The spectral gap from a supersymmetric partner

(a) On the line let W = x³/2 − 1/4 and H₋ = −d²/dx² + W² − W′. Bound the gap Δ above its ground state.
(b) As in (a), with W = x³/2 − 1.
(c) As in (a), with W = x³/2 − 3/2.

Bounds are rounded outwards (lower ones down, upper ones up). Percentages come from the rounded numbers as printed.

(a) With Q = d/dx + W, H₋ = Q†Q annihilates the normalizable exp(−∫W). QQ† has the same spectrum without that zero, so Δ is the lowest level of H = QQ† = −d²/dx² + V, with V = W² + W′. Here V = x⁶/4 − x³/4 + 3x²/2 + 1/16.

The Bakry–Émery bound Δ ≥ inf 2W′ says nothing, as 2W′ = 3x² gets down to 0.

For real w(x), integrating ‖ψ′ + wψ‖² by parts gives H = A†A + U, with A = d/dx + w and U = V + w′ − w². As A†A ≥ 0, Δ ≥ inf U, and a number lies under U if the difference can be written with no negative term.

With w = ax, U = x⁶/4 − x³/4 + (3/2 − a²)x² + a + 1/16, and inf U is largest near a = 1.18. For w = 7x/6,
  w′ = 7/6 and w² = 49x²/36
  U = x⁶/4 − x³/4 + 5x²/36 + 59/48
  U − 59/48 = x⁶/4 − x³/4 + 5x²/36 = x²(x − 2/3)²[(1/4)(x + 2/3)² + 199/1008] + (25/1008)x²(x + 4/15)² ≥ 0
so Δ ≥ 59/48 > 1.229.

With w = bx³ + ax, U = (1/4 − b²)x⁶ − 2abx⁴ − x³/4 + (−a² + 3b + 3/2)x² + a + 1/16, and inf U is largest near a = 1.25 and b = 0.148. For w = x³/8 + 5x/4,
  w′ = 3x²/8 + 5/4 and w² = x⁶/64 + 5x⁴/16 + 25x²/16
  U = 15x⁶/64 − 5x⁴/16 − x³/4 + 5x²/16 + 21/16
  U − 41/32 = 15x⁶/64 − 5x⁴/16 − x³/4 + 5x²/16 + 1/32 = (x − 1)²[(15/64)x²(x + 1)² + (1/32)(x + 1)² + x²/8] + x²/64 ≥ 0
so Δ ≥ 41/32 > 1.281.

No orthogonality is needed for an upper bound on the partner. Take ψ = φ = e^(−5x²/6), so that ψ′/φ = −5x/3. Averaging over the normalized φ², x is Gaussian with mean 0 and variance 3/10, so ⟨x²⟩ = 3/10, ⟨x³⟩ = 0 and ⟨x⁶⟩ = 81/200. Then
  kinetic = ⟨25x²/9⟩ = 5/6
  potential = ⟨x⁶/4 − x³/4 + 3x²/2 + 1/16⟩ = 81/800 + 9/20 + 1/16 = 491/800
and Δ ≤ 5/6 + 491/800 = 3473/2400 < 1.448.

So 1.281 ≤ Δ ≤ 1.448, a gap of 12% of Δ itself. Numerically (uncertified) Δ ≈ 1.4253. On the same scale the lower bounds 1.229 and 1.281 miss it by 14% and 10%, and the upper by 1.6%.

(b) Here V = x⁶/4 − x³ + 3x²/2 + 1.

The Bakry–Émery bound Δ ≥ inf 2W′ says nothing, as 2W′ = 3x² gets down to 0.

With w = ax, U = x⁶/4 − x³ + (3/2 − a²)x² + a + 1, and inf U is largest near a = 0.866. For w = 5x/6,
  w′ = 5/6 and w² = 25x²/36
  U = x⁶/4 − x³ + 29x²/36 + 11/6
  U − 11/6 = x⁶/4 − x³ + 29x²/36 = x²(x − 1)²[(1/4)(x + 1)² + 1/2] + x²/18 ≥ 0
so Δ ≥ 11/6 > 1.833.

With w = kx² + bx + a, U = x⁶/4 − k²x⁴ − (2bk + 1)x³ + (−2ak − b² + 3/2)x² + (2k − 2ab)x − a² + b + 1, and inf U is largest near a = −0.268, b = 1.17 and k = −0.183. For w = −x²/4 + 6x/5 − 3/10,
  w′ = 6/5 − x/2 and w² = x⁴/16 − 3x³/5 + 159x²/100 − 18x/25 + 9/100
  U = x⁶/4 − x⁴/16 − 2x³/5 − 9x²/100 + 11x/50 + 211/100
  U − 101/50 = (x + 1/2)²[(x − 1)²[(1/4)(x + 1/2)² + 67/368] + (3/23)(x − 137/160)²] + (27/25600)(x − 13/6)² ≥ 0
so Δ ≥ 101/50 = 2.02.

Take ψ = φ = e^(−4(x − 1/4)²/5), so that ψ′/φ = 2/5 − 8x/5. Averaging over the normalized φ², x is Gaussian with mean 1/4 and variance 5/16, so ⟨x⟩ = 1/4, ⟨x²⟩ = 3/8, ⟨x³⟩ = 1/4 and ⟨x⁶⟩ = 769/1024. Then
  kinetic = ⟨64x²/25 − 32x/25 + 4/25⟩ = 24/25 − 8/25 + 4/25 = 4/5
  potential = ⟨x⁶/4 − x³ + 3x²/2 + 1⟩ = 769/4096 − 1/4 + 9/16 + 1 = 6145/4096
and Δ ≤ 4/5 + 6145/4096 = 47109/20480 < 2.301.

So 2.020 ≤ Δ ≤ 2.301, a gap of 12% of Δ itself. Numerically (uncertified) Δ ≈ 2.2675. On the same scale the lower bounds 1.833 and 2.020 miss it by 19% and 11%, and the upper by 1.5%.

(c) Here V = x⁶/4 − 3x³/2 + 3x²/2 + 9/4.

The Bakry–Émery bound Δ ≥ inf 2W′ says nothing, as 2W′ = 3x² gets down to 0.

With w = ax, U = x⁶/4 − 3x³/2 + (3/2 − a²)x² + a + 9/4, and inf U is largest near a = 0.461. For w = x/2,
  w′ = 1/2 and w² = x²/4
  U = x⁶/4 − 3x³/2 + 5x²/4 + 11/4
  U − 2327/864 = x⁶/4 − 3x³/2 + 5x²/4 + 49/864 = (x − 7/6)²[(1/4)x²(x + 7/6)² + (49/72)(x + 19/294)² + 827/42336] + (25/576)(x − 7/9)² ≥ 0
so Δ ≥ 2327/864 > 2.693.

With w = bx + a, U = x⁶/4 − 3x³/2 + (3/2 − b²)x² − 2abx − a² + b + 9/4, and inf U is largest near a = −0.355 and b = 0.896. For w = 7x/8 − 3/8,
  w′ = 7/8 and w² = 49x²/64 − 21x/32 + 9/64
  U = x⁶/4 − 3x³/2 + 47x²/64 + 21x/32 + 191/64
  U − 23/8 = x⁶/4 − 3x³/2 + 47x²/64 + 21x/32 + 7/64 = (x + 1/4)²[(x − 5/4)²[(1/4)(x + 1)² + 353/544] + (1/136)(x − 27/8)²] + (1/1024)(x + 7/2)² + 9/2048 ≥ 0
so Δ ≥ 23/8 = 2.875.

Take ψ = φ = e^(−3(x − 1/3)²/4), so that ψ′/φ = 1/2 − 3x/2. Averaging over the normalized φ², x is Gaussian with mean 1/3 and variance 1/3, so ⟨x⟩ = 1/3, ⟨x²⟩ = 4/9, ⟨x³⟩ = 10/27 and ⟨x⁶⟩ = 856/729. Then
  kinetic = ⟨9x²/4 − 3x/2 + 1/4⟩ = 1 − 1/2 + 1/4 = 3/4
  potential = ⟨x⁶/4 − 3x³/2 + 3x²/2 + 9/4⟩ = 214/729 − 5/9 + 2/3 + 9/4 = 7741/2916
and Δ ≤ 3/4 + 7741/2916 = 2482/729 < 3.405.

So 2.875 ≤ Δ ≤ 3.405, a gap of 16% of Δ itself. Numerically (uncertified) Δ ≈ 3.3600. On the same scale the lower bounds 2.693 and 2.875 miss it by 20% and 14%, and the upper by 1.3%.